Building a superpotential for a string-breaking potential for charmonium, one function at a time

In the continuum in three dimensions, H = −0.625∇² + V(r), in GeV and GeV⁻¹, for two quarks of mass 1.6, with V(r) = −0.5/r + 4(1 − e^(−0.05r)). Bound the lowest level E with ℓ = 0 and with ℓ = 1 by factorizing H. Errors are relative to the binding energy below V(∞) = 4.

Bounds are rounded outwards (lower ones down, upper ones up). Errors come from the printed numbers, unless stated otherwise.

For ℓ = 0 and any φ(r), let A = d/dr − 1/r + φ. On reduced radial functions H = 0.625A†A + L, where L = V + 0.625(φ′ + 2φ/r − φ²), so E ≥ inf L (Barta), as A†A ≥ 0. If the solution of Au = 0 has a finite norm and energy, it gives the upper bound ⟨L⟩. Maximizing inf L is a convex problem. Of 27 candidate terms, each step adds the one that does best and can be rounded and proved in interval arithmetic, with near ties going to the shorter formula. A few of the others, picked by rank, are compared with it, using unrounded and uncertified optima. The tables give each step's bounds, L at a few radii, and the time to round and prove the lower bound. Errors are measured from the middle of the node count's interval.

1. Alone, a constant leaves an error of 2.9%. Using 1/(5 + r) instead would make it 1.7 times as large, and using e^(−0.2r) instead would make it 1.8 times as large. With φ = 0.7, L = 0.375/r + 3.69375 − 4e^(−0.05r) ≥ 0.23, tightest at r ≈ 1.4. Here u = r exp(−0.7r).
2. Adding e^(−0.2r) removes 99% of the error. That gain would be 98% as large with r/√(25 + r²), 87% with r e^(−0.04r²) and under 1% with 1/r. With φ = 1.5 − 1.094e^(−0.2r), L = 1.375/r + 2.59375 − 4e^(−0.05r) − 1.3675e^(−0.2r)/r + 2.188e^(−0.2r) − 0.7480225e^(−0.4r) ≥ 0.3338, tightest at r ≈ 2.4. Here u = r exp(−1.5r − 5.47e^(−0.2r)).
3. Adding r e^(−0.04r²) removes 51% of the error. That gain would be 80% as large with r/(25 + r²), 21% with e^(−2r) and under 1% with 1/r. With φ = 1.57 − 1.163e^(−0.2r) − 0.01314r e^(−0.04r²), φ′ = 0.2326e^(−0.2r) + 0.0005256(2r² − 25)e^(−0.04r²) and L ≥ 0.33442, tightest at r ≈ 0.99 and 3.0.
4. Adding 1/(2 + r) removes 93% of the error. That gain would be 97% as large with e^(−r). With φ = 1.597 − 1.1575e^(−0.2r) − 0.0199r e^(−0.04r²) − 0.07838/(2 + r), φ′ = 0.2315e^(−0.2r) + 0.000796(2r² − 25)e^(−0.04r²) + 0.07838/(2 + r)² and L ≥ 0.334985, tightest at r ≈ 0.59, 1.9 and 4.0.

A validated node count gives 0.33502678 < E < 0.33502679.
step | lower | error | upper | error | L(0.3) | L(0.93) | L(1.7) | L(2.8) | L(5) | time
1 | 0.23 | 2.9% | 0.356 | 0.57% | 1.00 | 0.28 | 0.24 | 0.35 | 0.65 | 9 ms
2 | 0.3338 | 0.033% | 0.335042 | 0.00042% | 0.3409 | 0.3341 | 0.3344 | 0.3342 | 0.3566 | 50 ms
3 | 0.33442 | 0.017% | 0.3350283 | 0.000041% | 0.34480 | 0.33444 | 0.33471 | 0.33444 | 0.33961 | 0.1 s
4 | 0.334985 | 0.0011% | 0.335026884 | 2.7×10⁻⁶% | 0.335204 | 0.335014 | 0.334990 | 0.335037 | 0.335707 | 0.2 s

Refitting without one term multiplies the final unrounded error by 440 (a constant), 350 (e^(−0.2r)), 27 (r e^(−0.04r²)) and 15 (1/(2 + r)). At step 4 the dual optimum (uncertified), the lowest-energy distribution that these terms can't rule out, puts probabilities 0.204, 0.680 and 0.116 at r ≈ 0.587, 1.90 and 3.94. Its ⟨r⟩ ≈ 1.87 and ⟨V⟩ ≈ −0.0144 compare with the true 1.87 and −0.0155.

For ℓ = 1, L = V + 0.625(φ′ + 4φ/r − φ²).

1. Alone, a constant leaves an error of 2.7%. Using 1/(10 + r) instead would make it 1.4 times as large, and using e^(−0.1r) instead would make it 1.5 times as large. With φ = 0.7, L = 1.25/r + 3.69375 − 4e^(−0.05r) ≥ 0.661, tightest at r ≈ 2.7. Here u = r² exp(−0.7r).
2. Adding r/(100 + r²) removes 97% of the error. That gain would be 99.8% as large with e^(−0.2r). With φ = 0.264 + 17.04r/(100 + r²), L = 0.16/r + 3.95644 − 4e^(−0.05r) + 53.25/(100 + r²) − 5.6232r/(100 + r²) − 202.776r²/(100 + r²)² ≥ 0.7455, tightest at r ≈ 1.8 and 4.1. Here u = r² (100 + r²)^(−8.52) exp(−0.264r).
3. Adding 1/(10 + r) removes 79% of the error. That gain would be 59% as large with r e^(−0.25r²). With φ = 2.28 + 1.37r/(100 + r²) − 20.589/(10 + r), L = 5.2/r + 0.751 − 4e^(−0.05r) − 51.4725/(r(10 + r)) + 58.67865/(10 + r) + 4.28125/(100 + r²) − 3.9045r/(100 + r²) − 252.073700625/(10 + r)² + 35.2586625r/((10 + r)(100 + r²)) − 2.8855625r²/(100 + r²)² ≥ 0.74781, tightest at r ≈ 1.8 and 4.1.

A validated node count gives 0.74842108 < E < 0.74842109.
step | lower | error | upper | error | L(0.8) | L(2) | L(3) | L(4.3) | L(7) | time
1 | 0.661 | 2.7% | 0.775 | 0.82% | 1.413 | 0.699 | 0.668 | 0.758 | 1.054 | 9 ms
2 | 0.7455 | 0.090% | 0.74854 | 0.0037% | 0.7849 | 0.7460 | 0.7471 | 0.7458 | 0.8062 | 60 ms
3 | 0.74781 | 0.019% | 0.7484242 | 0.000096% | 0.7597 | 0.74785 | 0.74815 | 0.74787 | 0.75839 | 0.1 s

At step 2 the dual optimum (uncertified), the lowest-energy distribution that these terms can't rule out, puts probabilities 0.39 and 0.61 at r ≈ 1.8 and 4.0. Its ⟨r⟩ ≈ 3.14 and ⟨V⟩ ≈ 0.392 compare with the true 3.15 and 0.392.

These factorizations alone put the excitation energy between 0.41278 and 0.41344.